Densest packings on the chain that avoid given separations

The infinite chain has a site at every integer x, and R is the distance between two sites. Each site has an occupation n = 0 or 1. Pairs fall into symmetry classes, and no two particles may form a pair of an excluded class.

class | R² | example | pairs per site
2 | 4 | 0 to 2 | 1
6 | 36 | −4 to 2 | 1
7 | 49 | −5 to 2 | 1
9 | 81 | −6 to 3 | 1

Bound the greatest density θ of this hard-core gas, over all configurations, when the excluded classes are {2, 6}, {2, 6, 7} or {2, 6, 7, 9}.

An inequality that holds in every state of a small cluster can be averaged over all the cluster's symmetry images. That makes it a linear constraint on θ = ⟨n⟩ in any configuration, periodic or not. Below, a, b, c, … are the values on a cluster's sites, in order, and brackets give the classes of their pairs.

Excluding {2, 6}.
On the pair a at 0, b at 2 [excluded], ⟨(1−a)(1−b)⟩ = 1 − 2θ ≥ 0. Hence θ ≤ 1/2.
With particles only where x ≡ 0, 1 mod 4 (4-site cell), θ = 1/2 is attained.

Excluding {2, 6, 7}.
On the straight row a at 1, b at 3, c at −4, d at 2, e at −5 [ab, bc, cd, de, ea excluded], one of a ≠ b, b ≠ c, c ≠ d, d ≠ e, e ≠ a must fail. Their failure rates obey 5(1 − 2θ) ≥ 1, or 2 − 5θ ≥ 0. Hence θ ≤ 2/5.
On the straight row a at −6, b at −4, c at −2, d at 0, e at 1, f at 2, g at 3, add these lines, whose means follow the arrows:
  −d − 2(a + f) − 3g − 5b → −13θ
  3fg − 3ef → 0, in a further class 1, with R² = 1
  ce − dg → 0, in a further class 3, with R² = 9
  bd − cf → 0, in a further class 4, with R² = 16
Over 27 allowed states the least sum is −5, so 5 − 13θ ≥ 0. Hence θ ≤ 5/13.
With particles only where x ≡ 0, 1, 4, 5, 9 mod 13 (13-site cell), θ = 5/13 is attained.

Excluding {2, 6, 7, 9}.
On the straight row −6, 1, 3 [all pairs excluded], only one particle fits, so 1 − 3θ ≥ 0. Hence θ ≤ 1/3.
On the straight row a at −7, b at −5, c at −3, d at −1, e at 0, f at 1, g at 2, k at 4, l at 6, m at 8, add:
  −(e + f) − 2(a + m) − 4(b + c + d + g + k + l) → −30θ
  de + fg − 2ef → 0, in class 1
Over 49 allowed states the least sum is −8, so 4 − 15θ ≥ 0. Hence θ ≤ 4/15.
With particles only where x ≡ 0, 1, 4, 5 mod 15 (15-site cell), θ = 4/15 is attained.

excluded classes | sites in the largest cluster that the bound uses | upper bound | packing's density | gap relative to that density
{2, 6} | 2 | 1/2 | 1/2 | 0
{2, 6, 7} | 7 | 5/13 | 5/13 | 0
{2, 6, 7, 9} | 10 | 4/15 | 4/15 | 0